Foreseeing from small pieces where a 2-RDM bound needs help: 8 electrons in 8 orbitals of the cation [CH2+]C=C=O

The cation C₃H₃O⁺ (SMILES [CH2+]C=C=O, with its heavy atoms numbered from the left). It lies in the xy plane. Bond lengths in Å: C1–C2 1.35; C2–C3 1.37; C3–O 1.12; C1–H6 1.08. We keep 8 electrons in 8 localized RHF/6-31G orbitals, and freeze the other 20. Filled in the mean field: 1 = σ(C1–H6), 2 = π(C3–O), 3 = πz(C3–O), 4 = πz(C1–C2–C3). Empty: 5 = πz*(C1–C2), 6 = π*(C3–O), 7 = πz*(C3–O), 8 = σ*(C1–H6).

H = Σ h_pq E_pq + ½ Σ (pq|rs)(E_pq E_rs − δ_qr E_ps), where E_pq = a_p†a_q + b_p†b_q, and a and b annihilate up and down electrons. Our bounds are for this finite model, defined by these rounded integrals, with h_pq = h_qp, (pq|rs) = (qp|rs) = (rs|pq) and all others zero. Repulsion integrals under 12 were replaced by their mean field. All energies are in millihartree.
h11 = −2875, h22 = −3424, h33 = −3427, h44 = −2712, h55 = −2438, h66 = −2900, h77 = −2798, h88 = −1931, h12 = 7, h16 = −13, h18 = −183, h26 = 176, h34 = −108, h35 = −57, h37 = 168, h45 = −3, h47 = −122, h57 = 143, h68 = 15
(11|11) = 702, (11|22) = 143, (11|33) = 145, (11|44) = 321, (11|55) = 450, (11|66) = 168, (11|77) = 182, (11|88) = 646, (22|22) = 625, (22|33) = 581, (22|44) = 237, (22|55) = 194, (22|66) = 546, (22|77) = 477, (22|88) = 141, (33|33) = 645, (33|44) = 236, (33|55) = 195, (33|66) = 505, (33|77) = 503, (33|88) = 142, (44|44) = 438, (44|55) = 420, (44|66) = 294, (44|77) = 329, (44|88) = 308, (55|55) = 513, (55|66) = 235, (55|77) = 261, (55|88) = 426, (66|66) = 577, (66|77) = 510, (66|88) = 166, (77|77) = 537, (77|88) = 178, (88|88) = 653
(15|15) = 35, (18|18) = 159, (23|23) = 27, (26|26) = 161, (27|27) = 13, (34|34) = 12, (36|36) = 15, (37|37) = 136, (45|45) = 113, (47|47) = 55, (57|57) = 18, (58|58) = 22, (67|67) = 22
(11|16) = 13, (11|26) = 22, (11|34) = −25, (11|35) = −33, (11|37) = 25, (11|45) = 106, (11|47) = −42, (22|18) = 17, (22|26) = −108, (22|34) = 24, (22|35) = 39, (22|37) = −92, (22|45) = −38, (22|47) = 67, (22|57) = −28, (33|18) = 17, (33|26) = −108, (33|34) = 22, (33|35) = 46, (33|37) = −124, (33|45) = −36, (33|47) = 71, (33|57) = −34, (44|18) = 58, (44|26) = 52, (44|37) = 56, (44|45) = −43, (44|47) = −49, (44|57) = 36, (55|18) = 101, (55|26) = 35, (55|34) = −24, (55|35) = −29, (55|37) = 38, (55|45) = 55, (55|47) = −59, (55|57) = 22, (66|18) = 22, (66|34) = 36, (66|35) = 23, (66|45) = −54, (66|47) = 71, (66|57) = −17, (77|18) = 25, (77|26) = 18, (77|34) = 38, (77|35) = 21, (77|37) = 18, (77|45) = −66, (77|47) = 67, (88|16) = 12, (88|18) = −28, (88|26) = 22, (88|34) = −23, (88|35) = −31, (88|37) = 24, (88|45) = 97, (88|47) = −39
(14|15) = 19, (14|58) = 13, (15|48) = 13, (15|58) = 25, (18|45) = 33, (23|67) = 17, (26|34) = 18, (26|35) = −21, (26|37) = 120, (26|45) = −13, (26|57) = 13, (27|36) = 14, (34|37) = 20, (34|47) = 22, (35|37) = −24, (35|45) = −18, (37|45) = −13, (37|57) = 15, (45|57) = −27, (47|57) = −24

We want to raise a lower bound on the energy E of the lowest singlet. In a large molecule, trying every condition would be too slow. Can small pieces of it, as in the method of increments, tell us which to add? The variational 2-RDM (two-electron reduced density matrix) lower bound, or bootstrap, is a semidefinite program. Its unknowns are the one- and two-body moments (expectation values), and it minimizes ⟨H⟩ under conditions that the true state meets. The moments that it finds, the minimizer, need not be those of any state. They can be taken real, and averaged over spin rotations and the changes of orbitals' signs that leave H unchanged. We start with the sum rules ⟨N⟩ = 8, ⟨E_pq N⟩ = 8⟨E_pq⟩ and ⟨S²⟩ = 0, and with ⟨O†O⟩ ≥ 0 for every O that removes two electrons (the P condition), adds two (Q) or moves one (G). At each step we try several further conditions, and keep the cheapest that gains at least two thirds as much as the best.

For orbital 1, say, α1 = a1†a1, β1 = b1†b1, α1′ = 1 − α1, n1 = E11, m1 = 2 − n1, S1 is its spin, and z1, s1 and d1 project on zero, single and double occupation. A configuration lists the number of electrons in each orbital. The upper bound comes from a trial state, here the lowest singlet eigenvector, at −16006.016. Its main configurations, with their weights rounded down, are 22220000 89.2%, 22202000 2.7%, 21120110 2.0%, 20220200 1.4%, 22020020 1.0%, 02220002 0.70%. Numbers are computed in floating point unless they are called proved. Proved bounds are rounded outwards. Unproved energies and gains can be off by 1 in their last digit, as we round them so that they add up. Working uses the printed numbers, an expectation value given without working uses the unrounded moments, and a 0 may be a small number rounded.

We group each empty orbital with the filled one with which it has the largest exchange integral (pq|pq), which gives {1,8}, {2,6}, {3,7} and {4,5}. A piece is a few of these groups, with the other orbitals frozen at their mean-field occupations. P, Q and G are exact for two electrons or two holes, so the error starts with pairs of groups. We compare them with the lowest singlet of each such piece that has two to four empty orbitals.
piece | filled orbitals | largest integral that excites both | gap
{1,2,6,8} | σ(C1–H6) and π(C3–O) | none | 0.002
{1,3,7,8} | σ(C1–H6) and πz(C3–O) | none | 0.025
{1,4,5,8} | σ(C1–H6) and πz(C1–C2–C3) | (18|45) = 33 | 1.976
{2,3,6,7} | π(C3–O) and πz(C3–O) | (26|37) = 120 | 1.769
{2,4,5,6} | π(C3–O) and πz(C1–C2–C3) | (26|45) = −13 | 1.041
{3,4,5,7} | πz(C3–O) and πz(C1–C2–C3) | (35|45) = −18 | 2.068
If these errors simply added, the whole bound's would be 6.881.

Step 1. P, Q and G give −16017.581, which leaves a gap of 11.565. We show a few of the moments, rounded, in units of 10⁻⁴. We mostly pick ones that differ a lot from the trial state's, or that a test below depends on.
moment | meaning | trial state | minimizer
d8 | σ*(C1–H6) doubly occupied | 78 | 98
m1n5 | holes in σ(C1–H6) times electrons in πz*(C1–C2) | 59 | 281
m1n8 | holes in σ(C1–H6) times electrons in σ*(C1–H6) | 335 | 415
m4n6 | holes in πz(C1–C2–C3) times electrons in π*(C3–O) | 46 | 445
m4n7 | holes in πz(C1–C2–C3) times electrons in πz*(C3–O) | 112 | 612
S3·S8 | spin correlation of πz(C3–O) and σ*(C1–H6) | 0 | 25
E74² | a pair from πz(C1–C2–C3) to πz*(C3–O) | −687 | −1736
Against the trial state, the minimizer changes the terms of H that move no electrons by +19.42. Among the others, it saves most on moving a pair from πz(C1–C2–C3) to πz*(C3–O) (−5.77), then two electrons from π(C3–O) and πz(C3–O) to π*(C3–O) and πz*(C3–O) (−4.94), then an electron from πz(C1–C2–C3) to πz*(C3–O) (−3.54).
With K = n5 + n6 + n7 + n8 electrons excited, ⟨K(K − 1)⟩/⟨K⟩ would be 1 for double excitations alone. It is 1.08 in the trial state and 1.99 in the minimizer, whose excitations come in larger bunches.

To find the numbered tests, we scan thousands of simple inequalities at the minimizer, and pick a few that it breaks, favouring short ones with a large estimated gain.

(1) X = β5 + β8 − α1′ takes integer values, so X(X − 1) ≥ 0.
⟨½X(X − 1)⟩ = ⟨α1′ − α1′β5 − α1′β8 + β5β8⟩ = 121 − 75 − 102 + 25 = −31, which is impossible. The trial state gives 2.

(2) W = 2 S5·S8 − S3·S8 vanishes unless σ*(C1–H6) has an unpaired electron. If only orbital 5 has one too, W ≥ −3/2, and if only 3 has, W ≥ −¼. If both have, W is ¼ in the quartet and −¼ ± ½√7 in the doublets. So, rounding down, W ≥ −(13/8) s8.
⟨(13/8) s8 + 2 S5·S8 − S3·S8⟩ = (13/8)(16) + 2(−20) − 25 = −39, which is impossible. The trial state gives 8.6.

Erdahl's T1 condition is ⟨O†O + OO†⟩ ≥ 0 for any sum O of products of three annihilators. The three-body terms cancel. T2 is like T1, but for products of a creator followed by two annihilators. Braces limit O to some orbitals. Doublet or quartet limits O to that spin. We can ask that a few orbitals have a positive reduced density matrix, with only the electron numbers and spins that the other orbitals can complete. Its higher moments are new unknowns, shared with any other condition on those orbitals.
A condition's cost is its number of Lagrange multipliers: one for an equation or inequality, and r(r + 1)/2 for each spin block with r rows, which makes 6304 for P, Q and G. Its gain is the rise in the bound when we add it and solve again. Its gain in its piece is defined in the same way, for the piece made of its own orbitals, with the conditions kept so far that lie there.
condition | cost | gain in its piece | gain
T1 on {3,4,5,7} | 220 | 2.044 | 2.884
quartet T2 on {1,3,7,8} | 300 | 0.013 | 0.043
density matrix of {1,2,6,8} | 945 | 0.002 | 0.056
density matrix of {1,4,5,8} | 945 | 1.976 | 2.621
density matrix of {2,3,6,7} | 945 | 1.769 | 1.621
density matrix of {2,4,5,6} | 945 | 1.041 | 0.203
We keep T1 on {3,4,5,7}, and the gap falls to 8.681.

Step 2.
moment | meaning | trial state | minimizer
d8 | σ*(C1–H6) doubly occupied | 78 | 97
m1n5 | holes in σ(C1–H6) times electrons in πz*(C1–C2) | 59 | 273
m2m4 | holes in π(C3–O) times holes in πz(C1–C2–C3) | 45 | 432
m4n6 | holes in πz(C1–C2–C3) times electrons in π*(C3–O) | 46 | 553
E62² | a pair from π(C3–O) to π*(C3–O) | −2375 | −2614
⟨K(K − 1)⟩/⟨K⟩ is 1.76, against 1.08 in the trial state.

The negative eigenvalues of the whole T1 matrix, over spin orbitals, add up to −2398 in those units, with most weight on products of the orbitals 158 (10%), 145 (8%), 378 (5%) and 267 (5%). Those of T2 add up to −10947, led by 4†18 (2%), 4†45 (2%), 6†26 (2%) and 8†45 (2%).

(3) The spin of σ*(C1–H6) can't pair fully with σ(C1–H6) and πz*(C1–C2) at once. They have spin j ≤ 1, and its product with a spin ½ is at least −(j + 1)/2. So S8·(S1 + S5) ≥ −s8.
⟨s8 + S1·S8 + S5·S8⟩ = 11 + (−5) + (−14) = −8, which is impossible. The trial state gives 2.4.

(4) X = α5 + α8 − α1′ takes integer values, so X(X − 1) ≥ 0.
⟨½X(X − 1)⟩ = ⟨α1′ − α1′α5 − α1′α8 + α5α8⟩ = 119 − 66 − 102 + 26 = −23, which is impossible. The trial state gives 0.1.

condition | cost | gain in its piece | gain
T1 on {1,3,7,8} | 220 | 0.013 | 0.000
T1 on {2,4,5,6} | 220 | 0.845 | 0.145
quartet T2 on {1,2,6,8} | 300 | 0.000 | 0.081
density matrix of {1,4,5,8} | 945 | 1.976 | 2.263
density matrix of {2,3,6,7} | 945 | 1.769 | 1.094
T1 on {1,2,3,6,7,8} | 2695 | 0.300 | 0.336
We keep the density matrix of {1,4,5,8}, and the gap falls to 6.418.

Step 3.
moment | meaning | trial state | minimizer
z2 | π(C3–O) empty | 159 | 192
m2m4 | holes in π(C3–O) times holes in πz(C1–C2–C3) | 45 | 440
m4n6 | holes in πz(C1–C2–C3) times electrons in π*(C3–O) | 46 | 508
S2·S7 | spin correlation of π(C3–O) and πz*(C3–O) | 34 | 57
E62² | a pair from π(C3–O) to π*(C3–O) | −2375 | −2609
⟨K(K − 1)⟩/⟨K⟩ is 1.72, against 1.08 in the trial state.

(5) W = S2·S6 − S2·S7 vanishes unless π(C3–O) has an unpaired electron. If only orbital 6 has one too, W ≥ −¾, and if only 7 has, W ≥ −¼. If both have, W is 0 in the quartet and ±½√3 in the doublets. So, rounding down, W ≥ −⅞ s2.
⟨⅞ s2 + S2·S6 − S2·S7⟩ = ⅞(240) + (−173) − 57 = −20, which is impossible. The trial state gives 7.3.

T2′ extends T2 by letting each of its two squares add its own single annihilators, on any of the same orbitals, to O.
From here on, if no candidate gains much, we also try T2′ on one or two pieces of three groups, which we pick by an estimate on the whole molecule.
condition | cost | gain in its piece | gain
T1 on {2,4,5,6} | 220 | 0.845 | 0.054
quartet T2 on {1,2,6,8} | 300 | 0.000 | 0.160
quartet T2 on {1,4,5,8} | 300 | 0.000 | 0.000
density matrix of {2,3,6,7} | 945 | 1.769 | 0.834
T2′ on {1,3,7,8} | 2928 | 0.025 | 0.007
T2′ on {2,3,6,7} | 2928 | 1.468 | 0.402
quartet T2 on {1,2,4,5,6,8} | 4095 | 0.898 | 0.232
quartet T2 on {1,3,4,5,7,8} | 4095 | 0.148 | 0.808
T2′ on {1,3,4,5,7,8} | 30201 | 0.454 | 2.521
T2′ on {2,3,4,5,6,7} | 30201 | 2.937 | 4.860
The last addition has raised the gain of quartet T2 on {1,2,6,8} from 0.081 to 0.160. We keep T2′ on {2,3,4,5,6,7}, and the gap falls to 1.558.

At three of the three steps, a condition with the largest gain in its piece also gained most in the whole. These three additions cost 31366. Leaving out each addition in turn would lose 0.000, 2.089 and 4.860. So T1 on {3,4,5,7} could now be dropped. For comparison, P, Q and G would leave 3.701 with all of T1 at a cost of 15792, or 0.784 with all of T2′ at a cost of 164856.

For the conditions that we kept, the Lagrange multipliers write H as a constant plus terms with nonnegative expectation values (a sum-of-squares certificate, too long to print). Rounding them and the trial state, checking in exact arithmetic and rounding the result outwards proves −16007.575 ≤ E ≤ −16006.016.
Evaluating the certificate in the trial state shows where the remaining gap is, rounded so as to add up: 0.107 in P, 0.033 in Q, 0.820 in G, 0.058 in the density matrix of {1,4,5,8} and 0.540 in T2′ on {2,3,4,5,6,7}. The other condition has under 0.001.